The spectral gap from a supersymmetric partner

(a) On the line let W = (1/2)x|x| + x/2 and H₋ = −d²/dx² + W² − W′. Its gap Δ is the slowest relaxation rate of the diffusion dX = −2W(X)dt + √2·dB. Bound Δ.
(b) As in (a), with W = (1/2)x|x| + x.
(c) As in (a), with W = (1/2)x|x| + 3x/2.

Bounds are rounded outwards (lower ones down, upper ones up). Percentages come from the rounded numbers as printed.

(a) With Q = d/dx + W, H₋ = Q†Q annihilates the normalizable exp(−∫W). QQ† has the same spectrum without that zero, so Δ is the lowest level of H = QQ† = −d²/dx² + V, with V = W² + W′. V and its ground state are even, so only x > 0 is written. For x > 0, V = x⁴/4 + x³/2 + x²/4 + x + 1/2.

As H = H₋ + 2W′ and
  2W′ − 1 = 2x ≥ 0
the Bakry–Émery bound is Δ ≥ 1.

For real w(x), integrating ‖ψ′ + wψ‖² by parts gives H = A†A + U, with A = d/dx + w and U = V + w′ − w² (w(0) = 0 leaves no boundary term). As A†A ≥ 0, Δ ≥ inf U, and a number lies under U if the difference can be written with no negative term.

With w = ax, U = x⁴/4 + x³/2 + (1/4 − a²)x² + x + a + 1/2, and inf U is largest near a = 1.41. For w = 7x/5,
  w′ = 7/5 and w² = 49x²/25
  U = x⁴/4 + x³/2 − 171x²/100 + x + 19/10
  U − 19/10 = x⁴/4 + x³/2 − 171x²/100 + x = x(x − 1)²(x/4 + 1) + x²/25 ≥ 0
so Δ ≥ 19/10 = 1.9.

No orthogonality is needed for an upper bound on the partner. The state ψ = e^(−a²x²/2) has ⟨xⁿ⁺²⟩/⟨xⁿ⟩ = (n + 1)/(2a²) and ⟨x⟩ = 1/(√π·a), and kinetic energy a²/2. So ⟨H⟩ = a²/2 + 3/(16a⁴) + 1/(2√π·a³) + 1/(8a²) + 1/(√π·a) + 1/2, which has a minimum near a = 1.21, and a = 5/4 gives Δ ≤ 25/32 + 48/625 + 32/(125√π) + 2/25 + 4/(5√π) + 1/2 < 2.034.

So 1.900 ≤ Δ ≤ 2.034, a gap of 6.6% of Δ itself. Numerically (uncertified) Δ ≈ 2.0288. On the same scale the lower bounds 1.000 and 1.900 miss it by 51% and 6.3%, and the upper by 0.26%.

(b) For x > 0, V = x⁴/4 + x³ + x² + x + 1.

As H = H₋ + 2W′ and
  2W′ − 2 = 2x ≥ 0
the Bakry–Émery bound is Δ ≥ 2.

With w = ax, U = x⁴/4 + x³ + (1 − a²)x² + x + a + 1, and inf U is largest near a = 1.79. For w = 89x/50,
  w′ = 89/50 and w² = 7921x²/2500
  U = x⁴/4 + x³ − 5421x²/2500 + x + 139/50
  U − 111/40 = x⁴/4 + x³ − 5421x²/2500 + x + 1/200 = x(x − 5/6)²(x/4 + 17/12) + 191x²/10000 + 7x/432 + 1/200 ≥ 0
so Δ ≥ 111/40 = 2.775.

The state ψ = e^(−a²x²/2) has ⟨xⁿ⁺²⟩/⟨xⁿ⟩ = (n + 1)/(2a²) and ⟨x⟩ = 1/(√π·a), and kinetic energy a²/2. So ⟨H⟩ = a²/2 + 3/(16a⁴) + 1/(√π·a³) + 1/(2a²) + 1/(√π·a) + 1, which has a minimum near a = 1.36, and a = 4/3 gives Δ ≤ 8/9 + 243/4096 + 27/(64√π) + 9/32 + 3/(4√π) + 1 < 2.8907.

So 2.7750 ≤ Δ ≤ 2.8907, a gap of 4.0% of Δ itself. Numerically (uncertified) Δ ≈ 2.88782. On the same scale the lower bounds 2.0000 and 2.7750 miss it by 31% and 3.9%, and the upper by 0.10%.

(c) For x > 0, V = x⁴/4 + 3x³/2 + 9x²/4 + x + 3/2.

As H = H₋ + 2W′ and
  2W′ − 3 = 2x ≥ 0
the Bakry–Émery bound is Δ ≥ 3.

With w = ax, U = x⁴/4 + 3x³/2 + (9/4 − a²)x² + x + a + 3/2, and inf U is largest near a = 2.20. For w = 11x/5,
  w′ = 11/5 and w² = 121x²/25
  U = x⁴/4 + 3x³/2 − 259x²/100 + x + 37/10
  U − 37/10 = x⁴/4 + 3x³/2 − 259x²/100 + x = (1/4)x²(x − 2/3)² + (11/6)x(x − 221/300)² + 2749x/540000 ≥ 0
so Δ ≥ 37/10 = 3.7.

The state ψ = e^(−a²x²/2) has ⟨xⁿ⁺²⟩/⟨xⁿ⟩ = (n + 1)/(2a²) and ⟨x⟩ = 1/(√π·a), and kinetic energy a²/2. So ⟨H⟩ = a²/2 + 3/(16a⁴) + 3/(2√π·a³) + 9/(8a²) + 1/(√π·a) + 3/2, which has a minimum near a = 1.50, and a = 3/2 gives Δ ≤ 9/8 + 1/27 + 4/(9√π) + 1/2 + 2/(3√π) + 3/2 < 3.7890.

So 3.7000 ≤ Δ ≤ 3.7890, a gap of 2.3% of Δ itself. Numerically (uncertified) Δ ≈ 3.78794. On the same scale the lower bounds 3.0000 and 3.7000 miss it by 21% and 2.3%, and the upper by 0.028%.